Sharing the kinetic energy among the terms of the potential −2/r + 0.25 ln r + r⁶ in four dimensions

In the continuum in four dimensions, H = −∇² + V(r) (ħ = 1, mass ½), with V(r) = −2/r + 0.25 ln r + r⁶. Bound the lowest level E for ℓ = 0, ℓ = 2 and ℓ = 4 by splitting H into three one-term problems. Errors, in brackets, are relative to the kinetic energy.

Bounds are rounded outwards (lower ones down, upper ones up), and the scaled levels ε are rounded down. Errors come from the printed numbers.

Give each term a share x of T = −∇². The lowest level of a sum is at least the sum of the lowest levels, which by scaling are 4ε/x for −2/r, 0.25[ε − ½ ln(0.25/x)] for 0.25 ln r and x^(3/4) ε for r⁶. Each ε is the level for coefficients of unit size. It depends on λ, where the centrifugal term is (λ² − ¼)/r². For −1/r, ε = −1/(1 + 2λ)². Validated node counts bound ε from below in the other cases. The best shares make ⟨T⟩ equal in the pieces' own ground states. Next, λ²/r² can have its own shares y, so that a piece's kinetic part is proportional to x(−d²/dr² − 1/(4r²)) + yλ²/r², and its own λ is λ√(y/x). The best y make the pieces agree on ⟨1/r²⟩ too. Moments are uncertified, as is a piece's slack, which is its energy in the true state minus its lowest level. Errors are measured from the middle of the true level's interval.

For ℓ = 0, λ = 1, and the true level has 3.5462 < E < 3.5463, ⟨T⟩ ≈ 5.21 and ⟨1/r²⟩ ≈ 2.57. With ε = −1/9, 1.38618 and 6.29849, equal shares give −1.333 + 0.383 + 2.763, or E ≥ 1.81 (33%), and ⟨T⟩ ≈ 4.00, 0.375 and 6.22. Shares 0.292, 0.0241 and 0.6839 give −1.522 + 0.054 + 4.737, or E ≥ 3.26 (5.5%), with ⟨T⟩ ≈ 5.21, 5.19 and 5.19, and ⟨1/r²⟩ ≈ 3.48, 3.01 and 2.27. With both kinds of share:
term | x | y | own λ | ε | level | ⟨1/r²⟩ | share of slack
−2/r | 0.11 | 0.442 | 2.0045 | −0.0398552 | −1.4493 | 2.62 | 78%
0.25 ln r | 0.016 | 0.0314 | 1.4009 | 1.59547 | 0.0553 | 2.63 | 6%
r⁶ | 0.874 | 0.5266 | 0.77622 | 5.39448 | 4.8762 | 2.63 | 16%
This sums to E ≥ 3.482 (1.2%), so y removes 78% of the error. The radial function exp(−½(r/b)²) has ⟨H⟩ ≈ 2/b² − 1.77245/b + 0.052848 + 0.25 ln b + 24b⁶. At b = 0.612 that is 5.3398 − 2.8962 − 0.0699 + 1.2610, so E ≤ 3.635 (1.7%). The radial function exp(−½(r/b)^2.3) has ⟨H⟩ ≈ 2.567087/b² − 1.95677/b + 0.0259928 + 0.25 ln b + 10.3021b⁶. At b = 0.702 that is 5.2091 − 2.7874 − 0.0625 + 1.2330, so E ≤ 3.593 (0.90%).

For ℓ = 2, λ = 3, and the true level has 14.19789 < E < 14.19790, ⟨T⟩ ≈ 12.3 and ⟨1/r²⟩ ≈ 0.961. With ε = −1/49, 2.15784 and 16.0508, equal shares give −0.24 + 0.58 + 7.04, or E ≥ 7.3 (56%), and ⟨T⟩ ≈ 0.735, 0.375 and 15.8. Shares 0.0814, 0.0101 and 0.9085 give −1.003 + 0.138 + 14.936, or E ≥ 14.07 (1.0%), with ⟨T⟩ ≈ 12.3, 12.4 and 12.3, and ⟨1/r²⟩ ≈ 1.17, 1.11 and 0.948. With both kinds of share:
term | x | y | own λ | ε | level | ⟨1/r²⟩
−2/r | 0.016 | 0.103 | 7.6117 | −0.00379945 | −0.94986 | 0.962
0.25 ln r | 0.004 | 0.0127 | 5.3456 | 2.64745 | 0.14497 | 0.965
r⁶ | 0.98 | 0.8843 | 2.8498 | 15.2238 | 14.99487 | 0.962
This sums to E ≥ 14.1899 (0.065%), so y removes 94% of the error. The radial function r² exp(−½(r/b)^2.6) has ⟨H⟩ ≈ 7.03404/b² − 1.42841/b + 0.0916074 + 0.25 ln b + 20.24622b⁶. At b = 0.755 that is 12.3399 − 1.8919 + 0.0213 + 3.7500, so E ≤ 14.220 (0.18%).

For ℓ = 4, λ = 5, and the true level has 26.76559 < E < 26.76560, ⟨T⟩ ≈ 21.5 and ⟨1/r²⟩ ≈ 0.679. With ε = −1/121, 2.58871 and 28.3157, equal shares give −0.10 + 0.68 + 12.42, or E ≥ 13.0 (64%), and ⟨T⟩ ≈ 0.298, 0.375 and 27.9. Shares 0.0392, 0.00582 and 0.95498 give −0.84331 + 0.17716 + 27.35414, or E ≥ 26.687 (0.37%), with ⟨T⟩ ≈ 21.5, 21.5 and 21.5, and ⟨1/r²⟩ ≈ 0.782, 0.752 and 0.676. With both kinds of share:
term | x | y | own λ | ε | level | ⟨1/r²⟩
−2/r | 0.0065 | 0.0459 | 13.287 | −0.00131527 | −0.80940 | 0.680
0.25 ln r | 0.002 | 0.00684 | 9.2466 | 3.14466 | 0.18263 | 0.679
r⁶ | 0.9915 | 0.94726 | 4.8872 | 27.5655 | 27.38958 | 0.679
This sums to E ≥ 26.7628 (0.013%), so y removes 96% of the error. The radial function r⁴ exp(−½(r/b)^2.7) has ⟨H⟩ ≈ 12.34594/b² − 1.22356/b + 0.127311 + 0.25 ln b + 36.1149b⁶. At b = 0.758 that is 21.4875 − 1.6142 + 0.0580 + 6.8502, so E ≤ 26.782 (0.076%).